²⁸Mg in Elliott's model with pairing: Casimir bounds

²⁸Mg is modelled as four protons and eight neutrons in the sd shell, a finite basis of six oscillator orbitals, outside ¹⁶O. In MeV,
H = −0.02 Q·Q − 0.2 P,
where Q = Σ √(16π/5) r²Y₂ is Elliott's quadrupole operator within the shell (oscillator length 1), and P is isovector pairing, which has the eigenvalue 6 on one fully coherent L = S = 0 pair. Bound the ground-state energy E.

After allowing for any numerical error, bounds are rounded outwards (lower ones down, upper ones up). Gaps come from the printed numbers.

E is at least the sum of the terms' separate minima, which group theory bounds. Q·Q = 4C − 3L(L + 1) ≤ 4C, with the SU(3) Casimir C = λ² + μ² + λμ + 3λ + 3μ. The orbital symmetry is a Young diagram of 12 boxes, with at most four columns (for the four spin–isospin states), the first two holding at least 8. Its greatest C comes from giving its rows to orbitals (n_z, n_x, n_y) in an extreme order, with λ = Σ(n_z − n_x) and μ = Σ(n_x − n_y). For [4 4 2 2],
4·(2,0,0) + 4·(1,1,0) + 2·(1,0,1) + 2·(0,2,0) = (14, 8, 2), so (λ, μ) = (6, 6) and C = 144.
The best eight of the 16 diagrams are:
diagram | quanta | (λ, μ) | C | −0.08 C
[4 4 2 2] | (14, 8, 2) | (6, 6) | 144 | −11.52
[4 4 2 1 1] | 4·(2,0,0) + 4·(1,1,0) + 2·(1,0,1) + (0,2,0) + (0,1,1) = (14, 7, 3) | (7, 4) | 126 | −10.08
[4 3 3 2] | 4·(2,0,0) + 3·(1,1,0) + 3·(1,0,1) + 2·(0,2,0) = (14, 7, 3) | (7, 4) | 126 | −10.08
[4 3 3 1 1] | 4·(2,0,0) + 3·(1,1,0) + 3·(1,0,1) + (0,2,0) + (0,1,1) = (14, 6, 4) | (8, 2) | 114 | −9.12
[4 3 2 2 1] | 4·(2,0,0) + 3·(1,1,0) + 2·(1,0,1) + 2·(0,2,0) + (0,1,1) = (13, 8, 3) | (5, 5) | 105 | −8.4
[4 4 1 1 1 1] | 4·(2,0,0) + 4·(1,1,0) + (1,0,1) + (0,2,0) + (0,1,1) + (0,0,2) = (13, 7, 4) | (6, 3) | 90 | −7.2
[3 3 3 3] | 3·(2,0,0) + 3·(1,1,0) + 3·(1,0,1) + 3·(0,2,0) = (12, 9, 3) | (3, 6) | 90 | −7.2
[4 3 2 1 1 1] | 4·(2,0,0) + 3·(1,1,0) + 2·(1,0,1) + (0,2,0) + (0,1,1) + (0,0,2) = (13, 6, 5) | (7, 1) | 81 | −6.48

The SO(5) quasi-spin Casimir gives P = (12 − v)(18 − v)/8 + [t(t + 1) − T(T + 1)]/2, when v nucleons of isospin t are unpaired. For T ≥ 2, its greatest values are 24 at (v, t, T) = (0, 0, 2), 18 at (2, 1, 2), 17 at (0, 0, 4), 15 at (2, 1, 3) and 14 at (2, 0, 3). Together, E ≥ −11.52 − 0.2·24 = −16.32 MeV.

The density-matrix conditions DQG (⟨O†O⟩ ≥ 0 for O quadratic in the nucleon operators) and T1, T2 (⟨O†O + OO†⟩ ≥ 0 for cubic O), averaged over isospin with ⟨T²⟩ ≥ 6, treat the terms together. The caps Q·Q ≤ 576 and P ≤ 24 can be added to them. Gaps to the best upper bound are shares of the quadrupole energy's cap, 11.52 MeV, and the relaxations' means are uncertified.
method | bound | gap | ⟨Q·Q⟩ | ⟨P⟩ | time
separate minima | ≥ −16.32 | 18% | – | – | –
DQG | ≥ −24.71 | 91% | 996.47 | 23.88 | 70 ms
DQG, caps | ≥ −16.32 | 18% | 576.00 | 24.00 | 60 ms
DQG, T1, T2 | ≥ −15.40 | 9.8% | 590.01 | 17.98 | 0.8 s
DQG, T1, T2, caps | ≥ −15.35 | 9.4% | 576.00 | 19.13 | 0.9 s
Hartree–Fock | ≤ −11.72 | – | 506.05 | 8.00 | 0.1 s
diagonalization | ≤ −14.27 | – | 544.93 | 16.87 | 2 s

The DQG optimum exceeds Q·Q's cap by 420.47. Adding one cap alone raises its bound to −16.33 for Q·Q, and the other changes nothing to these digits. With T1 and T2, the optimum exceeds Q·Q's cap by 14.01. Bounding only the mean of T² admits states of lower isospin, for which these caps needn't hold. In the best trial state, the terms fall short of their caps by 0.02·(576 − 544.93) ≈ 0.62 MeV (Q·Q) and 0.2·(24 − 16.87) ≈ 1.43 MeV (P). In all, −15.35 ≤ E ≤ −14.27 MeV, with the lower bound from the row for DQG, T1, T2 and caps, whose own certificate isn't printed. Since no other term can pass its cap, the ground state has ⟨Q·Q⟩ ≥ (14.27 − 0.2·24)/0.02 ≥ 473.